Bounds on the addition energy of a nine-site piece of the triangular lattice in the Hubbard model

The sites, with one orbital each, lie on a triangular grid:

 1           2
   3   4   5   6
     7   8
       9

The 13 nearest-neighbour bonds are 3–4–5–6, 7–8–9, 1–3, 2–5, 2–6, 3–7, 4–7, 4–8, 5–8 and 7–9. The Hamiltonian is H = −t Σ hᵢⱼ + U Σ nᵢ↑nᵢ↓, where hᵢⱼ = Σσ (c†ᵢσ cⱼσ + h.c.) hops along a bond. Here t = −1 and U = 2, so energies are in units of |t|.

E(N) is the lowest energy of this finite lattice model with N electrons and any spin. We bound Δ = E(9) + E(7) − 2E(8).

Bounds are rounded outwards (lower ones down, upper ones up). Differences and percentages come from the printed numbers.

The one-electron levels are −1.8484, −1.7702, −1.4879, −1, −0.3767, 0.1625, 1.0408, 1.9169 and 3.3630, so eight free electrons close a shell below a gap of 0.6233. Site by site, the frontier orbitals are (0, 0.71, 0, 0, 0, −0.71, 0, 0, 0) at −1 and (0.62, −0.22, −0.23, −0.09, 0.30, −0.22, −0.44, 0.41, 0.08) at −0.3767.

energy | N = 7 | N = 8 | N = 9 | second difference
free electrons | −11.2130 | −12.2130 | −12.5897 | 0.6233
least interaction energy | 0 | 0 | 0 | 0
best determinant found (upper bounds) | −8.621 | −8.480 | −8.198 | 0.141
Lanczos vector (upper bounds) | −9.007 | −9.017 | −8.693 | 0.334

The Lanczos vectors have spins 1/2, 0 and 1/2. To prove Δ > 0, lower bounds on E(7) and E(9) must add up to more than 2×(−9.017) = −18.034. For each N we minimize ⟨H⟩ over moments for which ⟨A†B⟩ is a positive semidefinite matrix and ⟨A†(Σnᵢ − N)⟩ = 0, averaging over the symmetry (2↔6), and verify the dual solution in interval arithmetic. For N = 7 and 9 every multiplet has a member with total Sᶻ = ½, so that is fixed too. Rung 0 draws A and B from 1, cᵢσ, nᵢ, nᵢ↑nᵢ↓, cᵢ↑cᵢ↓ and the spins Sᵢ, and each later rung adds a family, all together with adjoints, spin-rotated images and i ↔ j.

rung | added | most moments | seconds | E(7) ≥ | E(8) ≥ | E(9) ≥ | Δ ≥ | Δ ≤
0 | – | 398 | 0.3 | −11.214 | −12.075 | −12.292 | −5.472 | 6.450
1 | nᵢ↓cᵢ↑ on the 9 sites | 570 | 0.6 | −9.439 | −9.650 | −9.208 | −0.613 | 1.600
2 | Sᶻᵢcⱼ↑ + S⁻ᵢcⱼ↓ on the 13 bonds | 1601 | 5.7 | −9.126 | −9.209 | −8.855 | 0.053 | 0.718
3 | Sᶻᵢcₖ↑ + S⁻ᵢcₖ↓ on the 12 pairs i, k two bonds apart | 3221 | 35 | −9.078 | −9.114 | −8.785 | 0.171 | 0.528

Rung 2 is the first to prove Δ > 0. By the last, eight electrons are favoured over both 7 and 9 for every chemical potential between −9.017 + 9.078 = 0.061 and −8.785 + 9.017 = 0.232. Rung 3 shows that the determinants' 0.141 is too low. The last brackets on the three energies are 0.071, 0.097 and 0.092 wide, which makes that on Δ 0.357 wide, or 107% of the trial states' |Δ|.

Rung 2 gives these bounds when it is told less about the sector.

rung 2 with | E(7) ≥ | E(8) ≥ | E(9) ≥ | Δ ≥ | Δ ≤
no condition on Sᶻ | −9.142 | −9.209 | −8.894 | −0.002 | 0.718
only ⟨Σnᵢ⟩ = N | −9.142 | −9.209 | −8.894 | −0.002 | 0.718

These are some of the last rung's uncertified moments, with the symmetry-averaged trial states' in brackets.

moment | N = 7 | N = 8 | N = 9
⟨n₁⟩ | 0.524 (0.511) | 0.614 (0.535) | 0.899 (0.898)
⟨n₂⟩ | 0.667 (0.661) | 1.010 (1.082) | 1.103 (1.113)
⟨n₃⟩ | 0.850 (0.856) | 0.872 (0.871) | 0.928 (0.923)
⟨n₄⟩ | 0.863 (0.866) | 0.893 (0.887) | 0.980 (0.974)
⟨n₅⟩ | 0.916 (0.922) | 0.935 (0.924) | 1.022 (1.027)
⟨n₇⟩ | 0.855 (0.853) | 0.904 (0.873) | 1.039 (1.043)
⟨n₈⟩ | 0.881 (0.886) | 0.951 (0.942) | 1.036 (1.031)
Σ⟨nᵢ↑nᵢ↓⟩ | 0.802 (0.872) | 1.164 (1.292) | 1.567 (1.647)

Around other electron numbers, rung 2 gives:

N | E(N) ≥ | E(N) ≤ | Δ ≥ | trial Δ | Δ ≤
4 | −6.554 | −6.348 | – | – | –
5 | −7.576 | −7.402 | −0.271 | 0.142 | 0.490
6 | −8.521 | −8.314 | −0.074 | 0.219 | 0.633
7 | −9.126 | −9.007 | 0.284 | 0.683 | 0.921
8 | −9.209 | −9.017 | 0.053 | 0.334 | 0.718
9 | −8.855 | −8.693 | 0.107 | 0.479 | 0.803
10 | −8.070 | −7.890 | 0.205 | 0.480 | 0.840
11 | −6.720 | −6.607 | 0.106 | 0.359 | 0.585
12 | −5.038 | −4.965 | – | – | –